Hydrogen at the focus of a hard spheroid

Let r₁ and r₂ be the distances from z = −2 and z = 2 on the axis. An electron is kept to r₁ + r₂ < 8, with ψ = 0 on the boundary and H = −½∇² − 1/r₂, in atomic units. Enclose E, the lowest level with L_z = 0, in the 3D continuum.

Bounds are rounded outwards (lower ones down, upper ones up), as are the least and greatest ratios before they are added. Gaps come from the printed numbers.

Removing the wall gives E ≥ −1/2. The ball of radius 2 about the nucleus fits inside, so a local-energy bound in it gives E ≤ −0.1249. The ball of radius 6 contains the cavity, so a local-energy bound in it gives E ≥ −0.4993.

With ξ, η = (r₁ ± r₂)/4 and ψ = f(ξ)g(η), 2r₁r₂(H − ε)ψ/ψ = α(ξ) + β(η), where
  αf = (1 − ξ²)f″ − 2ξf′ − (8εξ² + 4ξ)f,
  βg = (η² − 1)g″ + 2ηg′ + (8εη² − 4η)g.
For positive f and g that vanish at the wall, min α + min β ≥ 0 proves E ≥ ε, and max α + max β ≤ 0 proves E ≤ ε, since (H − ε)ψ/ψ then has one sign (Barta). Put ξ = 1 + t in f and η = 1 − 2t in g, with derivatives in t from now on. When a quotient's numerator and denominator are expanded in t^j(1 − t)^(n − j), it is a weighted mean of the ratios of their coefficients.

At ε = −0.6:
  αf = −(2t + t²)f″ − (2 + 2t)f′ + (0.8 + 5.6t + 4.8t²)f, and a finite α needs f″(1) = −(4/3)f′(1),
  f = (1 − t)(8 − 9t + 5t² − t³) = 8 − 17t + 14t² − 6t³ + t⁴,
  α = (40.4 − 6.4t − 28t² + 4t³ + 18.4t⁴ − 4.8t⁵)/(8 − 9t + 5t² − t³),
  with ratios 40.4/8 ≈ 5.050, 195.6/31 ≈ 6.310, 350.4/49 ≈ 7.151, 285.6/40 ≈ 7.140, 118.8/17 ≈ 6.988, 23.6/3 ≈ 7.867.
  βg = −(t − t²)g″ − (1 − 2t)g′ − (8.8 − 27.2t + 19.2t²)g,
  g = 50 − 193t + 347t² − 368t³ + 240t⁴ − 90t⁵ + 15t⁶,
  β = (−247 + 1284.4t − 3869.2t² + 8126.4t³ − 11734t⁴ + 11145.6t⁵ − 6558t⁶ + 2136t⁷ − 288t⁸)/(50 − 193t + 347t² − 368t³ + 240t⁴ − 90t⁵ + 15t⁶),
  with ratios −247/50 ≈ −4.940, −691.6/207 ≈ −3.341, −1794.4/396 ≈ −4.531, −1948.4/461 ≈ −4.226, −1476/350 ≈ −4.217, −788.4/175 ≈ −4.505, −242.8/57 ≈ −4.260, −47.6/11 ≈ −4.327, −3.8/1 ≈ −3.800.
Since 5.05 − 4.94 > 0, E ≥ −0.6.

At ε = −0.2:
  αf = −(2t + t²)f″ − (2 + 2t)f′ − (2.4 + 0.8t − 1.6t²)f,
  f = (1 − t)(7 − 6t + 2t²) = 7 − 13t + 8t² − 2t³,
  α = (9.2 − 3.2t − 12.8t² − 11.2t³ + 3.2t⁴)/(7 − 6t + 2t²),
  with ratios 9.2/7 ≈ 1.314, 33.6/22 ≈ 1.527, 32.8/26 ≈ 1.262, −9.6/14 ≈ −0.686, −14.8/3 ≈ −4.933.
  βg = −(t − t²)g″ − (1 − 2t)g′ − (5.6 − 14.4t + 6.4t²)g,
  g = 30 − 78t + 83t² − 43t³ + 9t⁴,
  β = (−90 + 380.8t − 895t² + 1275.2t³ − 1020.8t⁴ + 404.8t⁵ − 57.6t⁶)/(30 − 78t + 83t² − 43t³ + 9t⁴),
  with ratios −90/30 ≈ −3.000, −159.2/102 ≈ −1.561, −341/143 ≈ −2.385, −296.8/109 ≈ −2.723, −107.2/48 ≈ −2.233, −27.2/11 ≈ −2.473, −2.6/1 ≈ −2.600.
Since 1.53 − 1.56 < 0, E ≤ −0.2.

Polynomials fitted to flatten α and β do better, and are checked exactly. Numerical solutions guide the fits and each ε. The ranges are taken at ε ≈ E, and gaps are relative to the free level's binding 1/2. Degrees 2 and 3 gave no enclosure.
degree | range of α | range of β | lower | upper | relative gap | seconds
4 | 0.35 | 0.65 | −0.63 | −0.33 | 0.60 | 0.2
6 | 0.0042 | 0.025 | −0.3997 | −0.3951 | 0.0092 | 0.1
8 | 2.0e-5 | 4.4e-4 | −0.397061 | −0.396989 | 1.4e-4 | 0.1
11 | 2.6e-9 | 4.3e-7 | −0.397021485 | −0.397021417 | 1.4e-7 | 0.2
α and β approach the separation constants 3.493 and −3.493 (uncertified).

Varying the wall's ξ:
wall's ξ | lower | upper
1.7 | −0.21912 | −0.21911
2 | −0.39703 | −0.39702
2.4 | −0.47109 | −0.47108
2.8 | −0.49180 | −0.49179